Sharing the field among bonds: the XYZ model in a field on a graph of six sites and seven bonds

Each site has a spin ½ with Pauli matrices X, Y, Z, and a string is a product of these. Enclose the lowest eigenvalue E₀ of
  (a) H = −5X₁X₂ − 2Y₁Y₂ − Z₁Z₂ − 3X₂X₃ + Z₂Z₃ − 2X₃X₄ + Y₃Y₄ + 2Z₃Z₄ − 3X₃X₅ + Z₃Z₅ − 3X₃X₆ + Z₃Z₆ − 6X₄X₆ + 2Z₄Z₆ − 2X₅X₆ + Y₅Y₆ + 2Z₅Z₆ − 2Z₁ − 4Z₂ − 8Z₃ − 6Z₄ − 4Z₅ − 8Z₆
  (b) H = −7X₁X₂ − 2Y₁Y₂ + 2Z₁Z₂ − 8X₂X₃ − 3Y₂Y₃ + Z₂Z₃ − 18X₃X₄ − 8Y₃Y₄ − 18X₃X₅ − 8Y₃Y₅ − 9X₃X₆ − 4Y₃Y₆ − 18X₄X₆ − 8Y₄Y₆ − 18X₅X₆ − 8Y₅Y₆ − 6Z₁ − 12Z₂ − 36Z₃ − 24Z₄ − 24Z₅ − 30Z₆
  (c) H = −3X₁X₂ − Y₁Y₂ − 3X₂X₃ − 5X₃X₄ − Y₃Y₄ − 2X₃X₅ − 3X₃X₆ − Y₃Y₆ − Z₃Z₆ − 3X₄X₆ − Y₄Y₆ − 5X₅X₆ − Y₅Y₆ − 6Z₁ − 8Z₂ − 4Z₃ − 4Z₄ − 8Z₅ − 4Z₆
  (d) H = −4X₁X₂ + 2Z₁Z₂ − 4X₂X₃ − 2Y₂Y₃ − 3X₃X₄ − 2Y₃Y₄ + 2Z₃Z₄ − 3X₃X₅ − 2Y₃Y₅ + 2Z₃Z₅ − 4X₃X₆ + 2Z₃Z₆ − 3X₄X₆ − Y₄Y₆ − 3X₅X₆ − Y₅Y₆ − 8Z₁ − 8Z₂ − Z₃ − 8Z₄ − 8Z₅ − 8Z₆

Bounds are rounded outwards (lower ones down, upper ones up). Percentages come from the rounded numbers as printed.

(a) Giving each term its own lowest eigenvalue, E₀ ≥ −70. On one bond, ZZ = q = ±1 is conserved, so YY = −qXX and the second Z is q times the first. That leaves two anticommuting strings, so xXX + yYY + zZZ with fields −b and −b′ has the lowest level qz − √((x − qy)² + (b + qb′)²), listed below for q = 1 and then −1. Each site's field may be divided among its bonds so as to raise the total. Split H into the left sides of
  −5X₁X₂ − 2Y₁Y₂ − Z₁Z₂ − 2Z₁ − 2Z₂ ≥ min(−1 − √(3² + 4²), 1 − √(7² + 0²)) = −6
  −3X₂X₃ + Z₂Z₃ − 2Z₂ − 2Z₃ ≥ min(1 − √(3² + 4²), −1 − √(3² + 0²)) = −4
  −2X₃X₄ + Y₃Y₄ + 2Z₃Z₄ − 2Z₃ − 2Z₄ ≥ min(2 − √(3² + 4²), −2 − √(1² + 0²)) = −3
  −3X₃X₅ + Z₃Z₅ − 2Z₃ − 2Z₅ ≥ −4
  −3X₃X₆ + Z₃Z₆ − 2Z₃ − 2Z₆ ≥ −4
  −6X₄X₆ + 2Z₄Z₆ − 4Z₄ − 4Z₆ ≥ min(2 − √(6² + 8²), −2 − √(6² + 0²)) = −8
  −2X₅X₆ + Y₅Y₆ + 2Z₅Z₆ − 2Z₅ − 2Z₆ ≥ −3
So E₀ ≥ −32.

Both values of q tie on every bond, as these fields are tuned to make a product state exact. With ⟨Z⟩ = 1/2 and ⟨X⟩ = √3/2 on every site, ⟨H⟩ = −24·(3/4) + 8·(1/4) − 32·(1/2) = −32. The bounds meet, so E₀ = −32.

(b) Term by term, E₀ ≥ −272. Split H into the left sides of
  −7X₁X₂ − 2Y₁Y₂ + 2Z₁Z₂ − 6Z₁ − 6Z₂ ≥ min(2 − √(5² + 12²), −2 − √(9² + 0²)) = −11
  −8X₂X₃ − 3Y₂Y₃ + Z₂Z₃ − 6Z₂ − 6Z₃ ≥ min(1 − √(5² + 12²), −1 − √(11² + 0²)) = −12
  −18X₃X₄ − 8Y₃Y₄ − 12Z₃ − 12Z₄ ≥ min(−√(10² + 24²), −√(26² + 0²)) = −26
  −18X₃X₅ − 8Y₃Y₅ − 12Z₃ − 12Z₅ ≥ −26
  −9X₃X₆ − 4Y₃Y₆ − 6Z₃ − 6Z₆ ≥ min(−√(5² + 12²), −√(13² + 0²)) = −13
  −18X₄X₆ − 8Y₄Y₆ − 12Z₄ − 12Z₆ ≥ −26
  −18X₅X₆ − 8Y₅Y₆ − 12Z₅ − 12Z₆ ≥ −26
So E₀ ≥ −140.

With ⟨Z⟩ = 2/3 and ⟨X⟩ = √5/3 on every site, ⟨H⟩ = −96·(5/9) + 3·(4/9) − 132·(2/3) = −140. The bounds meet, so E₀ = −140.

(c) Term by term, E₀ ≥ −64. Split H into the left sides of
  −3X₁X₂ − Y₁Y₂ − 6Z₁ − Z₂ ≥ min(−√(2² + 7²), −√(4² + 5²)) = −√53
  −3X₂X₃ − 7Z₂ ≥ min(−√(3² + 7²), −√(3² + 7²)) = −√58
  −5X₃X₄ − Y₃Y₄ − 3Z₃ − 2Z₄ ≥ min(−√(4² + 5²), −√(6² + 1²)) = −√41
  −2X₃X₅ − (1/2)Z₃ − (5/2)Z₅ ≥ min(−√(2² + 3²), −√(2² + 2²)) = −√13
  −3X₃X₆ − Y₃Y₆ − Z₃Z₆ − (1/2)Z₃ − (3/2)Z₆ ≥ min(−1 − √(2² + 2²), 1 − √(4² + 1²)) = −1 − 2√2
  −3X₄X₆ − Y₄Y₆ − 2Z₄ − (3/2)Z₆ ≥ min(−√(2² + (7/2)²), −√(4² + (1/2)²)) = −√65/2
  −5X₅X₆ − Y₅Y₆ − (11/2)Z₅ − Z₆ ≥ min(−√(4² + (13/2)²), −√(6² + (9/2)²)) = −√233/2
So E₀ ≥ −40.3963.

For an upper bound, take these blocks side by side (unnormalized, with Z = 1 on ↑):
  5|↑↑⟩ + |↑↓⟩ on sites 1 and 2, with ⟨Z₁⟩ = 1, ⟨X₂⟩ = 5/13, ⟨Z₂⟩ = 12/13, ⟨X₁X₂⟩ = ⟨Y₁Y₂⟩ = 0
  5|↑↑⟩ + 3|↑↓⟩ + 3|↓↑⟩ + 2|↓↓⟩ on sites 3 and 4, with ⟨X₃⟩ = ⟨X₄⟩ = 42/47, ⟨Y₃⟩ = ⟨Y₄⟩ = 0, ⟨Z₃⟩ = ⟨Z₄⟩ = 21/47, ⟨X₃X₄⟩ = 38/47, ⟨Y₃Y₄⟩ = −2/47
  4|↑↑⟩ + 2|↑↓⟩ + |↓↑⟩ + |↓↓⟩ on sites 5 and 6, with ⟨X₅⟩ = ⟨Z₆⟩ = ⟨X₅X₆⟩ = 6/11, ⟨Z₅⟩ = ⟨X₆⟩ = 9/11, ⟨Y₆⟩ = 0, ⟨Y₅Y₆⟩ = −2/11
A term's mean is the product of its parts' means in the blocks. This gives ⟨H⟩ = −3·(5/13)·(42/47) − 5·(38/47) + 2/47 − 2·(42/47)·(6/11) − 3·(42/47)·(9/11) − (21/47)·(6/11) − 3·(42/47)·(9/11) − 5·(6/11) + 2/11 − 6 − 8·(12/13) − 4·(21/47) − 4·(21/47) − 8·(9/11) − 4·(6/11) ≤ −38.8683.

Hence −40.3963 ≤ E₀ ≤ −38.8683, a gap of 3.9% of the trial energy's depth below the spectrum's mean (at 0). Numerically (uncertified) E₀ ≈ −39.5288, so the lower bound has 57% of the slack.

(d) Term by term, E₀ ≥ −81. Split H into the left sides of
  −4X₁X₂ + 2Z₁Z₂ − 8Z₁ − (5/2)Z₂ ≥ min(2 − √(4² + (21/2)²), −2 − √(4² + (11/2)²)) = 2 − √505/2
  −4X₂X₃ − 2Y₂Y₃ − (11/2)Z₂ + Z₃ ≥ min(−√(2² + (9/2)²), −√(6² + (13/2)²)) = −√313/2
  −3X₃X₄ − 2Y₃Y₄ + 2Z₃Z₄ − Z₃ − 6Z₄ ≥ min(2 − √(1² + 7²), −2 − √(5² + 5²)) = −2 − 5√2
  −3X₃X₅ − 2Y₃Y₅ + 2Z₃Z₅ − Z₃ − (13/2)Z₅ ≥ min(2 − √(1² + (15/2)²), −2 − √(5² + (11/2)²)) = −2 − √221/2
  −4X₃X₆ + 2Z₃Z₆ − (9/2)Z₆ ≥ min(2 − √(4² + (9/2)²), −2 − √(4² + (9/2)²)) = −2 − √145/2
  −3X₄X₆ − Y₄Y₆ − 2Z₄ − (3/2)Z₆ ≥ −√65/2
  −3X₅X₆ − Y₅Y₆ − (3/2)Z₅ − 2Z₆ ≥ −√65/2
So E₀ ≥ −52.6692.

For an upper bound, start from the state with Z₁ = Z₂ = Z₄ = Z₅ = Z₆ = 1, Z₃ = −1. With c = cos θ and s = sin θ, U = exp(iθG/2) has U†PU = cP + i·sPG if P anticommutes with G. Apply U in turn for
  G = Y₂X₃, c₁ = 15/17, s₁ = −8/17
  G = X₃Y₅, c₂ = 12/13, s₂ = −5/13
  G = X₃Y₆, c₃ = 12/13, s₃ = −5/13
  G = X₃Y₄, c₄ = 15/17, s₄ = −8/17
Only products of the fixed strings have nonzero means in the starting state, so ⟨X₁X₂⟩ = ⟨Y₄Y₆⟩ = ⟨Y₅Y₆⟩ = 0, ⟨Z₁Z₂⟩ = ⟨Z₂⟩ = c₁ = 15/17, ⟨X₂X₃⟩ = −s₁ = 8/17, ⟨Y₂Y₃⟩ = −s₁c₂c₃c₄ = 17280/48841, ⟨X₃X₄⟩ = −s₄ = 8/17, ⟨Y₃Y₄⟩ = −c₁c₂c₃s₄ = 17280/48841, ⟨Z₃Z₄⟩ = −c₁c₂c₃ = −2160/2873, ⟨X₃X₅⟩ = −s₂ = 5/13, ⟨Y₃Y₅⟩ = −c₁s₂c₃c₄ = 13500/48841, ⟨Z₃Z₅⟩ = −c₁c₃c₄ = −2700/3757, ⟨X₃X₆⟩ = −s₃ = 5/13, ⟨Z₃Z₆⟩ = −c₁c₂c₄ = −2700/3757, ⟨X₄X₆⟩ = s₃s₄ = 40/221, ⟨X₅X₆⟩ = s₂s₃ = 25/169, ⟨Z₁⟩ = 1, ⟨Z₃⟩ = −c₁c₂c₃c₄ = −32400/48841, ⟨Z₄⟩ = c₄ = 15/17, ⟨Z₅⟩ = c₂ = 12/13, ⟨Z₆⟩ = c₃ = 12/13. This gives ⟨H⟩ = 2·(15/17) − 4·(8/17) − 2·(17280/48841) − 3·(8/17) − 2·(17280/48841) + 2·(−2160/2873) − 3·(5/13) − 2·(13500/48841) + 2·(−2700/3757) − 4·(5/13) + 2·(−2700/3757) − 3·(40/221) − 3·(25/169) − 8 − 8·(15/17) + 32400/48841 − 8·(15/17) − 8·(12/13) − 8·(12/13) ≤ −47.7783.

Hence −52.6692 ≤ E₀ ≤ −47.7783, a gap of 10% of the trial energy's depth below the spectrum's mean (at 0). Numerically E₀ ≈ −48.5302, so the lower bound has 85% of the slack.